Vibrational levels v = 0 to 6 of ⁶Li¹⁴N

The ³Σ⁻ state of ⁶Li¹⁴N, not rotating and with electron spin ignored, is modelled in cm⁻¹ on the whole line by

H = −9.014 d²/dx² + V, V = 13920y² + 100y³ + 100y⁴ − 400y⁵ + 300y⁶, y = 1 − e⁻ˣ < 1.

Here x = 1.5(r − 1.871) for a bond length r in Å, and the reduced mass 4.2077 u gives the kinetic coefficient K = 9.014. V was fitted to CCSD(T)/def2-TZVPP energies from 1.54 to 2.52 Å (rms error 4 cm⁻¹ about its unrounded minimum) and made to keep a single well outside that range; the rounded numbers define H.

Enclose the eigenvalues E₀ < … < E₆. Could a single Morse curve have these 7 levels? All claims are about this model, not about experiment.

Bounds, including derived ones and any figure marked "at least", are rounded outwards (lower ones down, upper ones up). Unless stated otherwise, widths and differences come from the printed numbers.

A lower bound on E₆ from a trial function needs one on E₇ first. The Morse curve M = 13970y² − 7 lies under V, since V − M ≈ 7 − 50y² + 100y³ + 100y⁴ − 400y⁵ + 300y⁶ is never negative for y ≤ 1 (Sturm's theorem). Its levels, 709.7199(v + ½) − 9.014(v + ½)² − 7, are lower bounds by the min–max principle: E₀ ≥ 345.6, E₁ ≥ 1037.2, E₂ ≥ 1710.9, E₃ ≥ 2366.5, E₄ ≥ 3004.2, E₅ ≥ 3623.7, E₆ ≥ 4225.3 and E₇ ≥ 4808.8.

As trial functions take φ_v = exp(−(38.87 − v)x − 39.37e⁻ˣ) L_v^(77.74 − 2v)(78.74e⁻ˣ), with L a Laguerre polynomial. They are the eigenfunctions of a Morse curve close to 13972y², and their mean energies ε and variances σ² are rational. Kato's inequalities, ε − σ²/(β − ε) ≤ E_v ≤ ε + σ²/(ε − α) for E_(v−1) ≤ α < ε < β ≤ E_(v+1), pass each level's best bound so far to its neighbour. Going down, the first step is 4230.97118 − 25.499/(4808.8 − 4230.97118) for E₆. Going up from E₀ ≤ 352.0489, the first step is 1042.86477 + 1.616/690.81587 for E₁.

v | ε | σ² | lower | upper
0 | 352.04888 | 0.7038 | 352.0478 | 352.0489
1 | 1042.86477 | 1.616 | 1042.8623 | 1042.8672
2 | 1715.98834 | 2.964 | 1715.9838 | 1715.9928
3 | 2371.38888 | 4.644 | 2371.3815 | 2371.3960
4 | 3009.03742 | 7.3970 | 3009.0254 | 3009.0491
5 | 3628.90672 | 13.237 | 3628.8847 | 3628.9281
6 | 4230.97118 | 25.499 | 4230.9270 | 4231.0136

Lehmann's method uses all functions at once: if (H − λ)(H − 4808.8) is negative on a j-dimensional space, at least j levels lie between λ and 4808.8, and as at most 7 lie below that, E_(7−j) > λ. Take exp(−(32.87 + k)x − 39.37e⁻ˣ) for k = 0, …, N − 1, which span φ₀ to φ₆ at N = 7. With Ritz values from above, the widths for some of the levels, in parts per million of the fundamental (690.8 cm⁻¹), are as follows. The first row is the table above, and the others are taken before rounding. Only the first row's time includes optimizing the exponents.

functions | E₀ | E₁ | E₃ | E₄ | E₅ | E₆ | time
one each | 1.6 | 7.1 | 21 | 34 | 63 | 130 | 700 ms
N = 7 | 0.0053 | 0.065 | 1.3 | 4.4 | 15 | 63 | 7 ms
N = 11 | <0.001 | <0.001 | <0.001 | 0.0060 | 0.10 | 1.1 | 10 ms
N = 15 | <0.001 | <0.001 | <0.001 | <0.001 | <0.001 | <0.001 | 10 ms

Combining the same 7 functions divides the width by 300 for E₀, and by 2.1 for E₆. To these digits no ε falls below its level, though only that of φ₀ is an upper bound in general. The best of these enclosures for ⁶Li¹⁴N, rounded outwards, are:

v | E_v | E_v − 2E_(v−1) + E_(v−2)
0 | [352.04839, 352.04840] | –
1 | [1042.86369, 1042.86370] | –
2 | [1715.98738, 1715.98739] | [−17.69163, −17.69159]
3 | [2371.38844, 2371.38845] | [−17.72265, −17.72261]
4 | [3009.03698, 3009.03699] | [−17.75254, −17.75250]
5 | [3628.90449, 3628.90450] | [−17.78105, −17.78101]
6 | [4230.96402, 4230.96404] | [−17.80800, −17.80795]

A Morse spectrum has equal second differences, so these levels are not one. Extrapolating it from the lowest three gives 15E₂ − 24E₁ + 10E₀ for v = 6. That lies in [4231.56580, 4231.56629], and is too high by at least 0.60 cm⁻¹.

Gaps and ratios use the printed bounds unless stated. Intermediate decimals and uncertified values are each rounded from full precision.